A ring of 15 squares around 1/3 of a flux quantum

· A B C ·
D E ○ F ·
G ○ ○ H ·
I J K L M
N · · O ·

A flux f = 1/3 threads the hole ○, and the lettered unit squares are field-free, with Neumann walls. Bound the lowest eigenvalue λ₁ of the continuum magnetic Laplacian.

Bounds, including those on the difference between two levels, are rounded outwards (lower ones down, upper ones up). Gaps and that difference come from the printed bounds.

For an upper bound, let ψ have constant modulus, and let its phase change only across the strips from the hole to the outside: B, F, G, H, J and K of length 1; AE and DE of length 2. They cross at right angles in E, and add like resistors, to Σ1/length = 7, so λ₁ ≤ (2π/3)²/(15×7) ≤ 0.0418.

From below, split ψ into its means on the squares and a remainder, which costs at least π². That gives 1/λ₁ ≤ 1/a + 1/π², where a is the lowest level of the squares' graph Laplacian, with the phase 2π/3 on IJ. Less 0.0239, that matrix has these Gaussian pivots:

square | neighbours | diagonal | pivot
A | B E | 1.9761 | 1.976
B | A C | 1.9761 | 1.470
C | B F | 1.9761 | 1.296
D | E G | 1.9761 | 1.976
E | A D | 1.9761 | 0.698
F | C H | 1.9761 | 1.103
G | D I | 1.9761 | 1.070
H | F L | 1.9761 | 1.041
I | G J N | 2.9761 | 2.016
J | I K | 1.9761 | 1.480
K | J L | 1.9761 | 1.300
L | H K M O | 3.9761 | 2.269
M | L | 0.9761 | 0.535
N | I | 0.9761 | 0.187
O | L | 0.9761 | 6.9×10⁻⁵

All 15 are positive, so a > 0.0239 and λ₁ ≥ 0.0238. On Crouzeix–Raviart triangles of diameter h:

h | edges | Liu's bound | linear Ritz | gap/Ritz | time
1 | 105 | 0.0273 | 0.0349 | 22% | 10 ms
1/2 | 390 | 0.0290 | 0.0322 | 9.9% | 20 ms
1/4 | 1500 | 0.0299 | 0.0312 | 4.2% | 40 ms
1/8 | 5880 | 0.03024 | 0.03073 | 1.6% | 0.2 s

Given Liu's bound on a higher level, Lehmann–Goerisch with quartic elements encloses two.

f | graph bound | given | λ₁ | λ₂ | strips' bound
1/10 | 0.00218 | λ₃ ≥ 0.301 | 0.002787 to 0.002788 | 0.2031 to 0.2032 | π²/2625 ≤ 0.00376
1/5 | 0.00871 | λ₃ ≥ 0.336 | 0.01110 to 0.01111 | 0.1670 to 0.1671 | 4π²/2625 ≤ 0.0151
3/10 | 0.0193 | λ₃ ≥ 0.37 | 0.02478 to 0.02479 | 0.1313 to 0.1314 | 3π²/875 ≤ 0.0339
1/3 | 0.0238 | λ₃ ≥ 0.379 | 0.03047 to 0.03049 | 0.1201 to 0.1202 | 4π²/945 ≤ 0.0418
2/5 | 0.0336 | λ₃ ≥ 0.394 | 0.04335 to 0.04336 | 0.09910 to 0.09911 | 16π²/2625 ≤ 0.0602
9/20 | 0.0414 | λ₃ ≥ 0.401 | 0.05371 to 0.05372 | 0.08526 to 0.08528 | 27π²/3500 ≤ 0.0762
1/2 | 0.0459 | λ₃ ≥ 0.403 | 0.06043 to 0.06045 | 0.07737 to 0.07739 | π²/105 ≤ 0.0940

At f = 1/2 they avoid crossing by 0.0169 to 0.0170, and the lower quartic state has these probabilities, in percent and uncertified:

   ·  0.2  0.3  1.8    ·
 2.5  1.0    ○  4.2    ·
 5.3    ○    ○  8.2    ·
 8.5 10.0 11.2 11.6 12.4
 9.9    ·    · 12.9    ·